Is there a gap in a weighted Fredkin chain?

Each site of an infinite chain has the states |u⟩, |d⟩, and H = Σhᵢ, where hᵢ acts on 3 consecutive sites as P₁ + P₂ + P₃, with orthogonal projectors on
P₁: |udu⟩ − 2|uud⟩
P₂: |dud⟩ − 3|udd⟩
P₃: the span of |duu⟩, |ddu⟩
Bound Δ, the infimum of the positive spectrum over all finite defects and domain walls between zero-energy states.

All bounds are rounded outwards (lower ones down, upper ones up). The percentage width comes from the printed bounds, as does the percentage after “at least”, which is rounded down.

The moves conserve the count N(d). Up to period 3, the repeating patterns on which no term acts are u and d.

Upper bounds. H maps a finite defect in such patterns only to other shapes and positions of it, and any positive level among these is at least Δ (z is the Bloch phase per step, tried at ±1). A search of hundreds of defects for low levels gave these examples:
- …ddd uuu… cannot move. On it H = 2.
- …ddd u ddd… only hops, in steps of 1. On it 10H = 20 − 3z − 3z⁻¹. At z = 1 this is 7/5.
- …uuu d uuu… only hops, in steps of 1. On it 5H = 10 − 2z − 2z⁻¹. At z = 1 this is 6/5.
- …uuu ddd… reaches more than 1000 shapes. Keeping 3, 10, 40, 200, 1000 of them, always adding the narrowest neighbour (widths up to 3, 5, 7, 9, 11), and minimizing ⟨H²⟩/⟨H⟩, which ignores zero modes, gives Δ ≤ 1.15, 1.073, 1.072, 1.072, 1.072.

On 4 sites, h₁+h₂ splits the strings on which it acts into connected classes:
uuud uudu uduu: [[4,−2,0], [−2,5,−2], [0,−2,6]]/5, eigenvalues 2/5, 1, 8/5
uudd udud: [[17,−7], [−7,3]]/10, characteristic polynomial 50x² − 100x + 1, eigenvalues (10 − 7√2)/10, (10 + 7√2)/10
uddu duud dudu: [[19,0,−3], [0,18,−4], [−3,−4,3]]/10, characteristic polynomial (x − 2)(25x² − 50x + 7), eigenvalues (5 − 3√2)/5, (5 + 3√2)/5, 2
uddd dudd ddud: [[9,−3,0], [−3,10,−3], [0,−3,11]]/10, characteristic polynomial (x − 1)(100x² − 200x + 81), eigenvalues (10 − √19)/10, 1, (10 + √19)/10
duuu (and 1 more with this spectrum): 1
dduu: 2

On 5 sites, h₁+h₂+h₃ has these lowest classes:
uuuud uuudu uuduu uduuu: [[4,−2,0,0], [−2,5,−2,0], [0,−2,10,−2], [0,0,−2,6]]/5, characteristic polynomial (x − 1)(25x³ − 100x² + 112x − 32), eigenvalues 0.439, 1, 1.28, 2.28
uuudd uudud uuddu uduud ududu: [[17,−7,0,0,0], [−7,11,0,−4,0], [0,0,27,0,−7], [0,−4,0,20,−4], [0,0,−7,−4,5]]/10, eigenvalues 0.199, 0.580, 1.94, 2.36, …
uuddd ududd uddud duudd dudud: [[17,−7,0,0,0], [−7,12,−3,0,0], [0,−3,20,0,−3], [0,0,0,27,−7], [0,0,−3,−7,4]]/10, eigenvalues 0.155, 0.666, 1.96, 2.31, …
udduu duuud duudu duduu: [[29,0,0,−3], [0,18,−4,0], [0,−4,20,−4], [−3,0,−4,13]]/10, characteristic polynomial 125x⁴ − 1000x³ + 2865x² − 3460x + 1478, eigenvalues 1.04, 1.61, 2.39, 2.96
udddu duddu dduud ddudu: [[19,−3,0,0], [−3,20,0,−3], [0,0,28,−4], [0,−3,−4,13]]/10, characteristic polynomial 500x⁴ − 4000x³ + 11545x² − 14180x + 6216, eigenvalues 1.09, 1.70, 2.30, 2.91
udddd duddd ddudd dddud: [[9,−3,0,0], [−3,10,−3,0], [0,−3,20,−3], [0,0,−3,11]]/10, characteristic polynomial (x − 1)(50x³ − 200x² + 236x − 81), eigenvalues 0.612, 1, 1.22, 2.17
duuuu (and 1 more with this spectrum): 1

A short certificate, checked exactly, is M = 0.45{h₁,h₂} + 0.28{h₂,h₃} + 0.27{h₃,h₄} + 0.2{h₁,h₃} + 0.8{h₂,h₄} + {h₁,h₄} + ΣᵢΣ_P aᵢ(P) Pᵢ ≥ 0, where h = ΣP:
projector | a₁, a₂, a₃, a₄ | 1 − Σa
P₁ | 0.05, 0.35, 0.2, 0.09 | 0.31
P₂ | 0.2, 0.22, 0.1, 0.17 | 0.31
P₃ | 0.01, 0.09, 0.58, 0.01 | 0.31
The anticommutators have total weight 1 at each distance up to 3, as in H², and farther terms commute and have products ≥ 0. So the translates of M add up to at most H² − 0.31H, and Δ ≥ 0.31.

Lower bounds. Let εₘ be the least nonzero level of m consecutive terms with open ends. Terms more than 2 apart commute, so their products are ≥ 0, and ‖h‖ ≤ 1. Squaring the block and adding its translates, as Knabe did, then gives Δ ≥ (mεₘ − 2²)/(m − 2), which no length below makes positive. More flexibly, a semidefinite program makes Σᵢⱼhᵢhⱼ/(m − |i − j|) − γΣhᵢ/m + Y⊗1 − 1⊗Y ≥ 0 on the block, where Y acts on the excited states of m − 1 terms, within each class of strings that they connect. Over all translates Y cancels and only distant products are missing, so H² ≥ γH and Δ ≥ γ.
m | largest matrix | εₘ ≥ | in the class of | unknowns in Y | γ | seconds
3 | 5 | 0.1551 | uuddd | 24 | fails (≈ −0.082) | 0.03
4 | 9 | 0.2045 | uuuddd | 74 | 0.507 | 0.08
5 | 14 | 0.3106 | uuudddd | 230 | 0.693 | 0.1
6 | 28 | 0.3641 | uuuudddd | 762 | 0.820 | 0.4
7 | 48 | 0.4422 | uuuuuuuud | 2576 | 1.010 | 4
8 | 90 | 0.4422 | uuuuuuuuud | – | not run | 0.06
9 | 165 | 0.4422 | uuuuuuuuuud | – | not run | 0.1

What mattered at m = 6. Each version of that inequality is limited by a worst block state (uncertified), whose products at distance 0, 1, … add up to about the best γ, in units of its energy. With Y = 0 it has 9, 9, 39, 23, 19, 1% of its energy on successive terms, whereas Y forces equal shares.
version | % of its energy in the leading parts of h | products by distance | γ
Y = 0 | P₃: 57, P₁: 37, P₂: 6 | 1.000, −0.324, −0.824, 0.369, 0.027, 0.002 | 0.250
no products beyond distance 2 | P₃: 61, P₁: 34, P₂: 5 | 1.000, −0.405, −0.675 | none
full | P₃: 51, P₁: 40, P₂: 9 | 1.000, −0.356, −0.674, 0.579, 0.154, 0.117 | 0.820

So 1.010 ≤ Δ ≤ 1.072, a width of 5.8% of the upper bound. The level ε₉ ≤ 0.4423, with ≈0, ≈0, ≈0, ≈0, ≈0, <1, 5, 58, 37% of its energy on successive terms, lies at least 56% below Δ: the ends put it inside the bulk gap.